Bosons with frustrated hopping on the checkerboard lattice at fixed chemical potential: moment bootstrap

Each site of the infinite checkerboard lattice (a square lattice with both diagonals in every second square) holds any number of bosons, n = b†b. A site has 4 square bonds and 2 diagonal bonds.
H = Σ_square (b_i†b_j + h.c.) + 3 Σ_diagonal (b_i†b_j + h.c.) + 30 Σ n_i(n_i − 1) − 30 Σ n_i.
Bound e, the lowest energy per site over all particle numbers.

Bounds and proved ranges are rounded outwards (lower ends down, upper ends up). Gaps come from the rounded bounds.

For a first lower bound, dropping (b_i + b_j)†(b_i + b_j) ≥ 0 from every bond leaves 30n(n − 1) − 40n on each site. For n = 0, 1, 2, … this convex function starts 0, −40, −20, 60, so e ≥ −40.

Trial states give the upper bounds −30 from mean-field theory, which has n = 1; −30.447 from a product of clusters of 4 sites.

The bootstrap works with the moments of a large periodic lattice's ground state, which stays a ground state when averaged over the space group, complex conjugation and the global phase. Let 1 be a neighbour of site 0 across a square bond and 2 be a neighbour across a diagonal bond, and average over the choices. Then
e = −30⟨n⟩ + 30⟨b†²b²⟩ + 4⟨b₀†b₁⟩ + 6⟨b₀†b₂⟩.
Minimizing this under constraints that the ground state obeys gives a lower bound. For any operators O, the matrix ⟨O†O′⟩ is positive (positivity), and ⟨[H, O]⟩ = 0 (stationarity). As no O can lower the energy, the matrix G(O, O′) = ½⟨O†[H, O′] + O′†[H, O]⟩ is positive too (stability). For example,
G(b, b) = 30⟨n⟩ − 60⟨b†²b²⟩ − 4⟨b₀†b₁⟩ − 6⟨b₀†b₂⟩
G(b†, b†) = −30 + 90⟨n⟩ + 60⟨b†²b²⟩ + 4⟨b₀†b₁⟩ + 6⟨b₀†b₂⟩
G(n, n) = −4⟨b₀†b₁⟩ − 6⟨b₀†b₂⟩
G(b², b²) = −120⟨b†³b³⟩ − 8⟨b₀†²b₀b₁⟩ − 12⟨b₀†²b₀b₂⟩
G(b†b², b†b²) = −30⟨b†²b²⟩ − 150⟨b†³b³⟩ − 60⟨b†⁴b⁴⟩ − 8⟨b₀†²b₀b₁⟩ − 12⟨b₀†²b₀b₂⟩ − 4⟨b₀†³b₀²b₁⟩ − 6⟨b₀†³b₀²b₂⟩
G(b†², b†²) = 720⟨n⟩ + 720⟨b†²b²⟩ + 120⟨b†³b³⟩ + 16⟨b₀†b₁⟩ + 24⟨b₀†b₂⟩ + 8⟨b₀†²b₀b₁⟩ + 12⟨b₀†²b₀b₂⟩
G(b, b†b²) = −30⟨b†²b²⟩ − 60⟨b†³b³⟩ − 4⟨b₀†²b₀b₁⟩ − 6⟨b₀†²b₀b₂⟩

The first rung is positivity for the operators 1, b₀², b₀³, and b, b† and n on site 0 and its 6 neighbours. Later rungs add stationarity and stability, which grow with the moments in use, and these groups of operators with their adjoints (not counting any that the first rung has):
hops (12 operators): b_i†b_j, n_j on bonds at site 0
far (32 operators): b within two steps
cubics (62 operators): b_i, n_i b_i, n_i b_j, b_i†b_j² on the hops' bonds
pairs (25 operators): b_i², b_i b_j there
quartics (37 operators): b_i†²b_i², b_i†²b_i b_j, n_i n_j there
integers: ⟨O†(n₀ − m)(n₀ − m − 1)O′⟩ is positive, for m = 0…3 and O of degree 2 or less
Each dual certificate is checked in interval arithmetic. Its residual is controlled by a priori bounds ⟨b†ᵏbᵏ⟩ ≤ 1.7, 1.2, 0.30, 0.15, … for k = 1, 2, …, which follow from G(bᵏ, bᵏ) ≥ 0.

Each row keeps the earlier constraints. Where there was a choice, the first column shows the gap that each candidate would leave, and the best was taken. Gaps to −30.447 are relative to the size of the best trial state's hopping energy, which is 0.891.
gap if added | added | moments | largest matrix | e ≥ | gap | seconds (other candidates excluded)
– | first rung | 15 | 8 | −36.301 | 657% | 0.03
– | stationarity and stability | 28 | 8 | −36.301 | 657% | 0.03
hops 92%, far 657%, cubics 111%, pairs 657%, quartics 582%, integers 623% | hops | 165 | 20 | −31.266 | 92% | 0.2
far 92%, cubics 57%, pairs 75%, quartics 42%, integers 92%* | quartics | 434 | 57 | −30.821 | 42% | 0.7
far 42%, cubics 38%, pairs 42%, integers 41% | cubics | 1124 | 57 | −30.785 | 38% | 6
far 31%, pairs 38%, integers 38% | far | 1562 | 57 | −30.724 | 31% | 13
pairs 31%, integers 31% | integers | 1562 | 57 | −30.721 | 31% | 18
– | pairs | 1562 | 57 | −30.719 | 31% | 19
The last rung has 159 stationarity equations. Its gap is 78% without stability, 57%* without quartics, 41% without cubics, 37% without far, 32% without hops and still 31% without any one of integers, stationarity or pairs. An asterisk means that the solver stalled short of the optimum, and the entry is the best that was certified with those constraints or some of them.

Some optimal moments of the first and last rungs follow. They are uncertified, and quantities at an optimum use their unrounded values. Extremizing a moment on the last rung, with the energy held below the best trial state's, proves a range for it. A dash marks a first-rung moment that isn't in e, or a range that wasn't calculated.
moment | first rung | last rung | proved range
⟨n⟩ | 1.100 | 1.000 | 0.988 to 1.003
⟨b†²b²⟩ | 0.1100 | 0.0243 | 0.0172 to 0.0272
⟨b₀†b₁⟩ | 0.000 | −0.042 | −0.059 to −0.019
⟨b₀†b₂⟩ | −1.100 | −0.212 | –
⟨n₀n₁⟩ | – | 1.000 | –
⟨b†³b³⟩ | – | 0.0001 | –
At the last optimum, G(b, b†b²)² ≤ G(b, b) G(b†b², b†b²) reads 0.00622² ≤ 30.0 × 0.721. The bounds leave open whether the density is exactly 1. Maximizing e under the same constraints, with no trial state, gives e ≤ −30.212. In all, −30.719 ≤ e ≤ −30.447. Fitted to the last rung's moments, the operator A ≈ b₀ + 17.9n₀b₀ + 0.64 Σ_square b_j + 2.3 Σ_diagonal b_j + 0.029n₀ Σ_square b_j − 0.45n₀ Σ_diagonal b_j + 0.85 Σ_square n_j b_j + 1.56 Σ_diagonal n_j b_j has ⟨A†A⟩ = 0.037 before rounding, against 1.0 for its first term alone, so its square is a nearly tight constraint.

With stationarity, stability, hops, quartics and cubics added, at other chemical potentials:
coefficient of Σ n | e ≥ | trial state's e | ⟨n⟩
0 | −2.45 | −1.93 | 0.36 to 0.78
−15 | −15.90 | −15.44 | 0.944 to 1.008
−45 | −45.79 | −45.44 | 0.98 to 1.13
−60 | −65.91 | −64.24 | 1.29 to 1.89